Ground-state energy of soft matter in the plane with the flat-topped repulsion exp(−(r/0.9)⁴)

Identical classical particles lie in the plane at mean density 1, with the pair energy v(r) = exp(−(r/0.9)⁴). They may coincide. Bound e₀, the infimum of the energy per particle e over all periodic configurations, with any cell and any number of particles in it.

Bounds are rounded outwards (lower ones down, upper ones up). Unless stated otherwise, gaps come from the printed bounds, and shares of the gap are rounded so that they add up.

Poisson summation gives, for any smooth and rapidly falling radial h,
e = [ĥ(0) − h(0)]/2 + ½ Σ n (v − h)(r) + ½ Σ m ĥ(k),
where n is the mean number of partners at distance r, m ≥ 0 is the Bragg intensity at |k| > 0 (1 for each reciprocal vector of a lattice), and transforms use exp(−2πik·x). The first term is Cohn and Kumar's bound if h ≤ v and ĥ ≥ 0. Numerically v̂(0) = 2.255, and v̂ dips to −0.13 at k = 0.90, so h = v isn't allowed. The triangular crystal has its first Bragg shell at 1.075, and putting that at the dip would take (1.075/0.90)² = 1.4 particles per site.

The best trial crystal from a wider scan, and four of its rivals, with each pair on a site costing v(0) = 1. Both v and e use the unrounded r, and e covers all shells, with the tail bounded.
crystal | per site | first three r (n) on other sites | v(r) | e, at most
triangular | 1 | 1.075 (6), 1.861 (6), 2.149 (6) | 0.131, 1.1×10⁻⁸, <10⁻¹² | 0.3932
square | 1 | 1 (4), 1.414 (4), 2 (4) | 0.218, 0.00225, 2.6×10⁻¹¹ | 0.441
triangular | 2 | 1.52 (12), 2.632 (12), 3.039 (12) | 0.000295, <10⁻¹², <10⁻¹² | 0.502
square | 2 | 1.414 (8), 2 (8), 2.828 (8) | 0.00225, 2.6×10⁻¹¹, <10⁻¹² | 0.510
kagome | 2 | 1.316 (8), 2.28 (8), 2.632 (12) | 0.0103, <10⁻¹², <10⁻¹² | 0.542
Thick alternating slabs of two crystals do better: triangular with 2 per site (volume 0.73 per particle, e ≤ 0.5789) and triangular with 1 per site (volume 1.17 per particle, e ≤ 0.1858). The lever rule gives them 17/44 and 27/44 of the particles, so e₀ ≤ 0.3377.

A certificate of degree 3. With x = 0.6πr² and y = πk²/0.6, the transform takes x, x², x³ times e⁻ˣ to 1 − y, 2 − 4y + y², 6 − 18y + 9y² − y³ times 0.6^(−1) e⁻ʸ. So
h = (0.998 + 0.104x + 0.00359x² − 0.0346x³) e⁻ˣ has
ĥ = 0.6^(−1) (0.90158 + 0.50444y − 0.30781y² + 0.0346y³) e⁻ʸ.
Interval arithmetic proves h ≤ v and ĥ ≥ 0. It's nearly tight at r = 0 (v = 1.000, h = 0.9980), r = 1.24 (v = 0.02723, h = 0.02685) and k = 0.98 (ĥ = 0.00059). With ĥ(0) = 1.5026 it gives e₀ ≥ 0.252.

Higher degrees, verified in the same way, with the best of five widths. Gaps are relative to the upper bound. The shells (uncertified) are the first with a weight over 0.001 in the relaxed optimum, the cheapest n, m ≥ 0 that obey Poisson's formula to that degree. No configuration need have them.
degree | x/πr² | r (n) | k (m) | lower bound | gap | seconds (for that width)
3 | 0.6 | 0 (0.28), 1.238 (8.38) | 0.98 (7.21) | 0.2563 | 24% | 0.03
7 | 0.6 | 0 (0.33), 1.242 (8.06), 2.238 (13.5) | 0.933 (6.06), 1.781 (27.8) | 0.2729 | 19% | 0.05
15 | 0.5 | 0 (0.34), 1.242 (8.01), 2.154 (8.27) | 0.93 (6), 1.615 (6.32) | 0.2745 | 19% | 0.09
27 | 1.5 | 0 (0.34), 1.242 (8.01), 2.151 (8.01) | 0.93 (6), 1.611 (6) | 0.2745 | 19% | 0.2
Degree 41 gave no better verified bound. So 0.2745 ≤ e₀ ≤ 0.3377.

The gap, from unrounded values, shell by shell in the best trial state (within a slab, m is multiplied by its density):
crystal, per site | shell | n or m | share of gap
triangular, 2 | r = 0 | 1 | under 0.1%
triangular, 2 | r = 1.298 | 12 | 6.3%
triangular, 2 | k = 0.889 | 8.22 | 4.1%
triangular, 2 | k = 1.54 | 8.22 | 0.3%
triangular, 1 | r = 1.162 | 6 | 16.1%
triangular, 1 | r = 2.013 | 6 | 0.8%
triangular, 1 | k = 0.993 | 5.13 | 5.8%
triangular, 1 | k = 1.721 | 5.13 | 0.1%
The density difference between the slabs, which is intensity near k = 0, supplies 66.0%. Farther shells supply 0.5%.

The last h also proves e₀ ≥ 0.7745ρ − 0.5 at every density ρ. If no two particles are closer than r₀, h ≤ v is only needed beyond it, and degree 41 gives e ≥ 0.2876 for r₀ = 0.2, e ≥ 0.3039 for r₀ = 0.3 and e ≥ 0.3437 for r₀ = 0.5. So no configuration that keeps all particles 0.5 apart can reach e₀.

The relaxed optimum ignores that particles are indivisible. Its shells, unrounded, give the count X in a random disc of area 1.4 the variance 0.156, but an integer with that mean has at least 0.24. Averaging (X − 1)(X − 2) ≥ 0 gives Yamada's condition Σ n γ(r) ≥ 0.8, where γ is the overlap of two such windows, which ends at r = 1.335. So h + λγ ≤ v adds 0.4λ to the bound. With λ ≈ 0.65 and a new h of degree 27, 0.2990 ≤ e₀ ≤ 0.3377, which closes 39% of the gap. The first shells move to r (n) = 0 (0.37), 1.213 (6.04), 1.492 (3.01), 2.321 (13.3).